Rotational levels of ²⁴Mg¹³⁰Te up to J = 80

For the ¹Σ⁺ state of ²⁴Mg¹³⁰Te, let ρ = r/(2.485 Å) > 0 be the scaled bond length and z = 1 − 1/ρ. At rotational quantum number J, in cm⁻¹,

H_J = 0.1348(−d²/dρ² + J(J + 1)/ρ²) + V, V = 233900z² − 278000z³ − 426000z⁴ + 51000z⁵ + 12000000z⁶.

The constant B = 0.1348 belongs to the reduced mass 20.247 u. V was fitted to CCSD(T)/def2-TZVPP energies from 2.22 to 2.84 Å (rms error 1 cm⁻¹ about its unrounded minimum) and made to keep a single well outside that range; the rounded numbers define H_J.

Bound the lowest eigenvalue E(J) for J ≤ 80, and the rotational constant B₀ = 0.1348⟨1/ρ²⟩ of the J = 0 state. All claims are about this model, not about experiment.

Bounds, including the coefficients of linear ones, the range of B₀'s percentage change and any figure marked "at least", are rounded outwards (lower ones down, upper ones up). Gaps and percentages come from the printed numbers.

By Sturm's theorem V ≥ 180500z² for all z < 1. The right side is Kratzer's potential, 180500/ρ² − 361000/ρ + 180500. Its 1/ρ² term joins the centrifugal one, leaving a Coulomb problem at any J. With g = 180500/0.1348 = 1339020.77 and n = ½ + √(g + (J + ½)²),

E(J) ≥ 180500·(1 − g/n²).

At J = 0, n = 1157.660759 and E ≥ 155.9; at J = 80, n = 1160.457336 and E ≥ 1024.0. The curve 180000z², also under V and with its own g = 1335311.57, gives a lower bound β on the next level when n is raised by 1.

Trial functions ρ^p exp(−bρ) have rational moments. For J = 0 take p = 1313.9 and b = 1312, so that (2627.8 − k)⟨zᵏ⁺¹⟩ = (3.8 − 2k)⟨zᵏ⟩ + k⟨zᵏ⁻¹⟩ and ⟨z⟩ = 0.00145, ⟨z²⟩ = 0.000381682, ⟨z³⟩ = 1.072×10⁻⁶, ⟨z⁴⟩ = 4.353×10⁻⁷, ⟨z⁵⟩ = 9.38×10⁻¹⁰ and ⟨z⁶⟩ = 8.28×10⁻¹⁰. The kinetic energy is 0.1348·1312²/2626.8 = 88.3345 and ⟨V⟩ = 89.2755 − 0.2981 − 0.1855 + 5×10⁻⁵ + 0.0099. The sum ε, rounded up below, is an upper bound, and with the variance σ² Temple's lower bound is ε − σ²/(β − ε).

J | Kratzer's bound | p | b | ε | σ² | β | Temple's bound
0 | 155.9 | 1313.9 | 1312 | 177.137 | 25.5 | 466.4 | 177.048
20 | 212.4 | 1312.2 | 1310 | 233.598 | 25.8 | 522.8 | 233.508
40 | 376.4 | 1313.1 | 1310 | 397.447 | 25.6 | 686.3 | 397.357
60 | 647.3 | 1310.7 | 1306 | 668.227 | 25.9 | 956.5 | 668.136
80 | 1024.0 | 1306.8 | 1300 | 1045.181 | 26.4 | 1332.3 | 1045.088

At J = 80 the gap between the bounds, relative to the rotational energy 868.0, is 2.4% with Kratzer's curve (200 ms) and 0.011% with Temple's (60 ms, given β). Mixing in the powers ρ^(p−2) to ρ^(p+2) gives [1045.155469, 1045.155500], or 3.6×10⁻⁶% (4 ms, given β, p and b), and with ρ^(p−4) to ρ^(p+4) the gap is 1.2×10⁻⁷% (5 ms). Those nine functions give 177.112350 ≤ E(0) ≤ 177.112351, 233.573100 ≤ E(20) ≤ 233.573101, 397.422035 ≤ E(40) ≤ 397.422036, 668.202042 ≤ E(60) ≤ 668.202043 and 1045.155495 ≤ E(80) ≤ 1045.155496.

H_J is linear in λ = J(J + 1), so E is a minimum of linear functions and concave in λ. It lies above the chord from λ = 0 to 6480, and below the line given by the J = 0 trial function, whose ⟨1/ρ²⟩ is 2624²/(2627.8·2626.8). For all 81 values of J at once,

177.112 + 0.133957λ ≤ E(J) ≤ 177.137 + 0.134462λ.

At J = 40 (λ = 1640) this reads 396.80148 ≤ E ≤ 397.65468. The chord loses 0.62 there, against 21 for Kratzer's curve.

B₀ is the slope at λ = 0, so it lies between the slopes of the chords on either side. The operator is just as well defined for the unphysical λ = ±¼. Thirteen functions give E ≥ 177.0787348759 at λ = −¼, E ≤ 177.1123506608 at 0 and E ≥ 177.1459664357 at ¼, so 0.134463099 ≤ B₀ ≤ 0.134463140. Zero-point motion thus changes the rotational constant of ²⁴Mg¹³⁰Te by −0.2500% to −0.2498%. Dunham's first-order estimate, with ω = 2√(0.1348·233900) and a₁ = −278000/233900 − 2, is B + 3B²(1 + a₁)/ω = 0.134464057, too high by at least 9.1×10⁻⁷.

Concavity also makes the rigid rotor E(0) + B₀λ an upper bound. Its certified excess, beside the usual centrifugal estimate (0.1348²/233900)λ², is:

J | excess | estimate
20 | [0.013750, 0.013770] | 0.0137040
40 | [0.209796, 0.209866] | 0.208948
60 | [1.04524, 1.04541] | 1.04067
80 | [3.27773, 3.27801] | 3.2621

At J = 80 the estimate is too low by at least 0.015.

Gaps and ratios use the printed bounds unless stated. Intermediate decimals and uncertified values are each rounded from full precision.